Effective mass along ∇x from the ground state's density, in a base-centred orthorhombic lattice with space group C222

In the infinite continuum, H = −∇² + (∇²√ρ)/√ρ has ground state √ρ, where

ρ = 1 − 0.25 C₁ − 0.5 C₂ − 0.25 C₃
C₁ = cos z
C₂ = cos x cos y
C₃ = sin x sin y sin z

The coordinates are the phases of the reciprocal basis vectors, in which ∇² = ∂x² + 1.5∂y² + 2∂z². For small k along ∇x the lowest band is φ|k|². Bound φ = m/m*, which is also a mean-field condensate's superfluid fraction at this density.

Bounds are rounded outwards (lower ones down, upper ones up). Percentages come from the printed numbers.

For periodic u, the state √ρ exp(iκ(x + u)) has energy κ²J, where J = ⟨ρ|∇(x + u)|²⟩ is a mean over the cell. The best u is exact to order κ², so φ = min J. Subdividing the cell proves 0.24 ≤ ρ ≤ 1.76, so φ ≥ 0.24. By Cauchy–Schwarz, any conserved current also gives a lower bound. A uniform one gives φ ≥ 1/⟨1/ρ⟩ ≥ 0.87, and straight streamlines (Leggett) the mean of each line's harmonic mean, φ ≥ 0.92. At fixed x, ρ averages to 1, so no u(x) improves on φ ≤ 1.

Any u has a residual r = ∇·ρ∇(x + u), and correcting it would lower J by exactly ⟨r (−∇·ρ∇)⁻¹ r⟩. Replacing ρ there by its extremes puts the minimum between J − R/0.24 and J − R/1.76, where R = ⟨r (−∇²)⁻¹ r⟩. These ten waves are needed, with −∇²f = tf:

wave | t | mean square
f₁ = sin x cos y | 2.5 | 1/4
f₂ = cos x sin y sin z | 4.5 | 1/8
f₃ = sin 2x | 4 | 1/2
f₄ = sin x cos y cos z | 4.5 | 1/8
f₅ = sin 2y sin z | 8 | 1/4
f₆ = sin 2x cos 2y | 10 | 1/4
f₇ = cos x sin y sin 2z | 10.5 | 1/8
f₈ = cos 2x sin 2y sin z | 12 | 1/8
f₉ = sin 2x cos 2z | 12 | 1/4
f₁₀ = sin 2x cos 2y cos 2z | 18 | 1/8

∇x·∇C₁ = 0, ∇x·∇C₂ = −f₁ and ∇x·∇C₃ = f₂. So u = 0 has r = 0.5 f₁ − 0.25 f₂ and R = 0.5²×(1/4)/2.5 + 0.25²×(1/8)/4.5 ≈ 0.026736, giving 0.888 ≤ φ ≤ 0.985, which gains nothing from below. Next vary u in f₁ and f₂.

−∇·(C₁∇f₁) = (5/2) f₄
−∇·(C₂∇f₁) = (1/2) f₃ + (5/4) f₆
−∇·(C₃∇f₁) = (3/4) f₅ − (5/4) f₈
−∇·(C₁∇f₂) = (13/4) f₇
−∇·(C₂∇f₂) = (5/4) f₅ + (7/4) f₈
−∇·(C₃∇f₂) = (1/4) f₃ − (5/8) f₆ − (3/4) f₉ + (9/8) f₁₀

With coefficients c₁ and c₂, J = 1 − 0.25 c₁ + 0.0625 c₂ + 0.625 c₁² + 0.5625 c₂². Near its minimum, u = 0.2 f₁ − 0.06 f₂ has J ≈ 0.97328 and
r = 0.02 f₂ + 0.04625 f₃ + 0.125 f₄ + 0.134375 f₆ − 0.04875 f₇ − 0.115 f₈ + 0.01125 f₉ − 0.016875 f₁₀.
Then R ≈ 0.00133 (its largest parts being 34% from f₆, 33% from f₄ and 20% from f₃), so 0.9677 ≤ φ ≤ 0.9726. The best u has the symmetry of ∇x·∇ρ, and all such waves up to a cutoff give:

symmetrized waves in u | J ≤ | φ ≥ | φ ≤ | width/(1 − φ) | time
4 with t ≤ 4.5 | 0.9726 | 0.9696 | 0.9722 | 9.2% | 10 ms
10 with t ≤ 10.5 | 0.97197 | 0.97110 | 0.97185 | 2.7% | 0.9 ms
23 with t ≤ 18 | 0.971755 | 0.971652 | 0.971741 | 0.31% | 4 ms
51 with t ≤ 30 | 0.9717246 | 0.9717166 | 0.9717235 | 0.024% | 12 ms
116 with t ≤ 54 | 0.97172211 | 0.97172180 | 0.97172207 | 0.00095% | 9 ms

So 1.02910084 ≤ m*/m ≤ 1.02910113. Second order in ρ − 1 gives 1 − 0.026736, which is provably too high, by about 5.5% of 1 − φ. Along ∇y, φ lies in [0.9573, 0.9574], so that direction is heavier. Along ∇z, φ lies in [0.9633, 0.9634], so that direction is heavier.

Changing the modulation gives:

ρ | second order | certified φ
1 − 0.125 C₁ − 0.25 C₂ − 0.125 C₃ | 0.9933 | [0.9932, 0.9933]
1 − 0.5 C₂ − 0.25 C₃ | 0.9733 | [0.9723, 0.9724]
1 − 0.25 C₁ − 0.25 C₃ | 0.9983 | [0.9982, 0.9983]
1 − 0.25 C₁ − 0.5 C₂ | 0.9750 | [0.9736, 0.9737]